Quantum Max Cut on a 4-regular graph with 10 vertices and 20 edges, with weights

On 10 qubits, hᵢⱼ = (1 − SWAPᵢⱼ)/2 projects on a singlet. Bound the top eigenvalue λ of Σ w hᵢⱼ over the 20 edges:
w = 3 on 2–10, 4–8
w = 2 on 1–2, 1–3, 1–7, 1–9, 2–3, 2–6, 3–4, 3–5, 4–5, 4–7, 5–6, 5–9
w = 1 on 6–7, 6–10, 7–8, 8–9, 8–10, 9–10

Bounds are rounded outwards (lower ones down, upper ones up). Percentages come from the printed bounds, and the share of λ that the matching achieves is rounded down.

Any state's score bounds λ from below. A maximum cut, {1,3,4,6,9,10} | {2,5,7,8}, misses 1–3, 1–9, 3–4, 6–10, 7–8, 9–10, and scores 27/2 as a product state. Singlets on the matching 1–3, 2–10, 4–8, 5–9, 6–7 leave 1/4 on the other edges, and score 11 + 25/4 = 17.25.

From above, a star of d edges has Σh ≤ (d+1)/2, so the positive parts of 2⟨h⟩ − 1 form a fractional matching. Its dual, yᵢ + yⱼ ≥ w with y = 5/2 on {2,4}, 3/2 on {1,5} and 1/2 on {3,6…10}, gives λ ≤ (36 + 11)/2 = 23.5.

Squares of Hermitian operators are nonnegative, and expand by h² = h and {hᵢⱼ, hᵢₖ} = (hᵢⱼ + hᵢₖ − hⱼₖ)/2. Images are under (1 5)(2 4)(6 7)(8 10).
  (10 − 2h₁,₂ − 4h₁,₃ − 5(h₁,₇ + h₁,₉))² = 100 − 22h₁,₂ − 40h₁,₃ − 47.5(h₁,₇ + h₁,₉) − 4h₂,₃ − 5(h₂,₇ + h₂,₉) − 10(h₃,₇ + h₃,₉) − 12.5h₇,₉, weight 32, 2 images
  (10 − 2h₁,₂ − 4h₂,₃ − 3h₂,₆ − 6h₂,₁₀)² = 100 − 23h₁,₂ − 42h₂,₃ − 33h₂,₆ − 57h₂,₁₀ − 4h₁,₃ − 3h₁,₆ − 6(h₁,₁₀ + h₃,₆) − 12h₃,₁₀ − 9h₆,₁₀, weight 30, 2 images
  (8 − 4h₁,₇ − 2h₄,₇ − 5h₆,₇)² = 64 − 34h₁,₇ − 19h₄,₇ − 40h₆,₇ − 4h₁,₄ − 10h₁,₆ − 5h₄,₆, weight 12, 2 images
  (5 − 2(h₁,₉ + h₅,₉ + h₈,₉ + h₉,₁₀))² = 25 − 10(h₁,₉ + h₅,₉ + h₈,₉ + h₉,₁₀) − 2(h₁,₅ + h₁,₈ + h₁,₁₀ + h₅,₈ + h₅,₁₀ + h₈,₁₀), weight 41
  (2 − (h₂,₁₀ + h₈,₁₀ + h₉,₁₀))² = 4 − 2(h₂,₁₀ + h₈,₁₀ + h₉,₁₀) − 0.5(h₂,₈ + h₂,₉ + h₈,₉), weight 221, 2 images
  (3 − 2(h₁,₂ + h₁,₃ + h₂,₃))² = 9 − 6(h₁,₂ + h₁,₃ + h₂,₃), weight 89, 2 images
  (3 − 2(h₂,₆ + h₂,₁₀ + h₆,₁₀))² = 9 − 6(h₂,₆ + h₂,₁₀ + h₆,₁₀), weight 118, 2 images
The weighted sum is ≥ 0, with constant 2×32×100 + 2×30×100 + 2×12×64 + 41×25 + 2×221×4 + 2×89×9 + 2×118×9 = 20455. Dropping non-edges, each coefficient of −h should reach 964w:
  1–2, 4–5: 32×22 + 30×23 + 89×6 = 1928
  1–3, 3–5: 32×40 + 30×4 + 89×6 = 1934
  1–7, 5–6: 32×47.5 + 12×34 = 1928
  1–9, 5–9: 32×47.5 + 41×10 = 1930
  2–3, 3–4: 32×4 + 30×42 + 89×6 = 1922, short by 6 each
  2–6, 4–7: 30×33 + 12×19 + 118×6 = 1926, short by 2 each
  2–10, 4–8: 30×57 + 221×2 + 118×6 = 2860, short by 32 each
  6–7: 2×12×40 = 960, short by 4
  6–10, 7–8: 30×9 + 118×6 = 978
  8–9, 9–10: 41×10 + 221×0.5 + 221×2 = 962.5, short by 1.5 each
  8–10: 41×2 + 2×221×2 = 966
Since h ≤ 1, λ ≤ (20455 + 87)/964 < 21.3092.

Diagonalization certifies 19.19542 ≤ λ ≤ 19.19543. Measured from the lower end, the stars are 22% off and these squares 11%. At level k of a hierarchy, a semidefinite program finds the best sum of squares of degree-k polynomials in Paulis or swaps:
  Pauli level 1 (25 moments): λ ≤ 25.7198, 34% off
  swap level 1 (351 moments): λ ≤ 19.7500, 2.9% off
  Pauli level 2 (351 moments, 0.2 s): λ ≤ 19.3961, 1.0% off
  swap level 1 plus products of two edges (1878 moments, 7 s): λ ≤ 19.19543, <0.001% off

Uncertified ⟨h⟩ at swap level 1 (in brackets, the top eigenstate), for one edge of each symmetry class: 0.39 (0.38) on 1–2, 0.57 (0.69) on 1–3, 0.63 (0.43) on 1–7, 0.62 (0.67) on 1–9, 0.43 (0.27) on 2–3, 0.53 (0.55) on 2–6, 0.79 (0.85) on 2–10, 0.60 (0.79) on 6–7, 0.16 (0.07) on 6–10, 0.45 (0.37) on 8–9, 0.49 (0.44) on 8–10. The relaxation puts 12.062 on the 36 pairs within {1,2,4…10}, where a total spin ≥ 1/2 allows (9 − 1)(9 + 3)/8 = 12. That constraint alone gives 19.7422, closing 1% of the gap.

Total spin 5 scores 0. For each lower total spin S, the top eigenvalue, and its bound from swap level 1 with ⟨hS²⟩ = S(S+1)⟨h⟩ imposed:
  S = 4, irrep [9,1], dimension 10 − 1 = 9: x/2 ≈ 6.319, where x⁴ − 31x³ + 337x² − 1513x + 2360 = 0; bound 6.594
  S = 3, irrep [8,2], dimension 45 − 10 = 35: 12.295; bound 12.561
  S = 2, irrep [7,3], dimension 120 − 45 = 75: 16.115; bound 16.756
  S = 1, irrep [6,4], dimension 210 − 120 = 90: 18.813; bound 19.200
  S = 0, irrep [5,5], dimension 252 − 210 = 42: 19.195; bound 19.650
Only S = 0 and 1 have bounds reaching λ.

By the printed squares alone, the matching achieves 17.25/21.3092 ≥ 80.9% of λ.